The magnetization curve of the spin-(3/2, ½) XXZ chain

Each cell n ∈ ℤ has spins aₙ and bₙ of lengths 3/2 and ½ (ħ = 1), and

H = H₀ − h Sᶻ_total, with H₀ = Σₙ [aˣₙbˣₙ + aʸₙbʸₙ + bˣₙaˣₙ₊₁ + bʸₙaʸₙ₊₁ + 2 (aᶻₙbᶻₙ + bᶻₙaᶻₙ₊₁)].

Bound M, the ground state's Sᶻ per cell, for h ≥ 0.

Bounds on energies, M and h are rounded outwards (lower ones down, upper ones up). Widths come from the printed bounds.

Let e(h) be the ground-state energy per cell. At h = 5.4, the translates of

K = 0.5 (aˣ₂bˣ₂ + aʸ₂bʸ₂) + 0.5 (aˣ₃bˣ₃ + aʸ₃bʸ₃) + 0.5 (bˣ₁aˣ₂ + bʸ₁aʸ₂) + 0.5 (bˣ₂aˣ₃ + bʸ₂aʸ₃) + 1.25 aᶻ₂bᶻ₂ + 0.75 aᶻ₃bᶻ₃ + 0.75 bᶻ₁aᶻ₂ + 1.25 bᶻ₂aᶻ₃ − 2.7 aᶻ₂ − 2.7 aᶻ₃ − bᶻ₁ − 3.4 bᶻ₂ − bᶻ₃

add up to H. The lowest sectors of K begin at −8.65391 for total Sᶻ = 3/2 (20 states), −8.536 for 5/2 (12), −8.356 for 7/2 (5) and −7.8 for 9/2 (1). So e(5.4) ≥ −8.6540.

Below, L ≤ e comes in the same way from clusters of up to seven spins, with the best added operator that cancels between translates. These are separate certificates, which are not printed, and L(5.4) = −8.64649 improves on the bound from K. A matrix-product state with ⟨H₀⟩ ≤ ε and magnetization m (both rounded safely) gives e ≤ U = ε − hm, rounded up. Reversing all spins shows that M ≥ 0 for h > 0. A ground state at h is a trial state at h′, so (h′ − h)M ≤ U(h) − L(h′), and the best h′ on each side gives the last column. A cluster certificate proves M = 2 for h > 6.646.

h | ε | m | U | L | proved M
0 | −3.24647 | 1 | −3.24647 | −3.24649 | within ±1.01
0.6 | −3.24647 | 1 | −3.84647 | −3.84649 | 0.99996 to 1.00001
1.2 | −3.24647 | 1 | −4.44647 | −4.44649 | 0.99998 to 1.00001
1.8 | −3.24647 | 1 | −5.04647 | −5.04649 | 0.99998 to 1.00001
2.4 | −3.24647 | 1 | −5.64647 | −5.64649 | 0.99999 to 1.00001
3 | −3.24647 | 1 | −6.24647 | −6.24649 | 0.99999 to 1.00001
3.6 | −3.24647 | 1 | −6.84647 | −6.84649 | 0.99999 to 1.00002
4.2 | −3.24647 | 1 | −7.44647 | −7.44649 | 0.99999 to 1.00002
4.8 | −3.24647 | 1 | −8.04647 | −8.04649 | 0.99999 to 1.00004
5.4 | −3.24647 | 1 | −8.64647 | −8.64649 | 0.999 to 1.078
6 | −1.4601 | 1.3038 | −9.2829 | −9.2931 | 1.06 to 1.55
6.6 | 1.8516 | 1.8268 | −10.2052 | −10.2118 | 1.52 to 1.992
7.2 | 3 | 2 | −11.4 | −11.4 | 2

The trial energy −3.24647 − h exceeds L(0) by at most 0.00002 and L(5.4) by at most 0.00002, so 1 − 0.00002/h ≤ M ≤ 1 + 0.00002/(5.4 − h) in between. For 1.35 ≤ h ≤ 4.05, this keeps M within 0.99998 to 1.00002, where 1 is 1/2 of saturation. The trial state at h = 0 has, averaged over n, ⟨aᶻₙ⟩ = 1.459, ⟨bᶻₙ⟩ = −0.459, ⟨aˣₙbˣₙ + aʸₙbʸₙ⟩ = −0.243, ⟨bˣₙaˣₙ₊₁ + bʸₙaʸₙ₊₁⟩ = −0.243, ⟨aᶻₙbᶻₙ⟩ = −0.690 and ⟨bᶻₙaᶻₙ₊₁⟩ = −0.690.

At h = 3, the rows 0 and 5.4 give (−3.24649 + 6.24647)/3 ≤ M ≤ (−6.24647 + 8.64649)/2.4. That interval depends on the cluster (a run of sites in the order a₁, b₁, a₂, …) as follows. The row b₁…b₃ beats the −8.6540 of K on the same cluster, because K has only simple weights and no other added operator.

best of up to three clusters of each length, by the sum of both L | L(0) | L(5.4) | M(3) | width, as a part of saturation | time
b₁a₂b₂ | −3.544 | −8.664 | 0.90 to 1.01 | 5.5% | 0.07 s
a₁…b₂ | −3.2535 | −8.6535 | 0.9976 to 1.0030 | 0.27% | 0.2 s
b₁…b₃ | −3.2476 | −8.64723 | 0.99962 to 1.00032 | 0.035% | 0.3 s
a₁…b₃ | −3.24676 | −8.64676 | 0.99990 to 1.00013 | 0.012% | 1 s
first table (up to 7 spins) | −3.24649 | −8.64649 | 0.99999 to 1.00001 | 0.0010% | 7 s

The rounded table can't prove an exactly flat plateau, but it limits how wide one can be. A state of magnetization M has ⟨H₀⟩ ≥ L + hM for every row of the first table. To be a ground state it must lie at or below every trial energy, which is possible only between the fields listed here for chosen values of M.

M | ⟨H₀⟩ ≥ | lowest h | highest h
0 | −3.24649 | 0 | (−3.24647 + 3.24649)/1 ≤ 0.01
1 | −3.24649 | 0 | (−1.4601 + 3.24649)/(1.3038 − 1) ≤ 5.89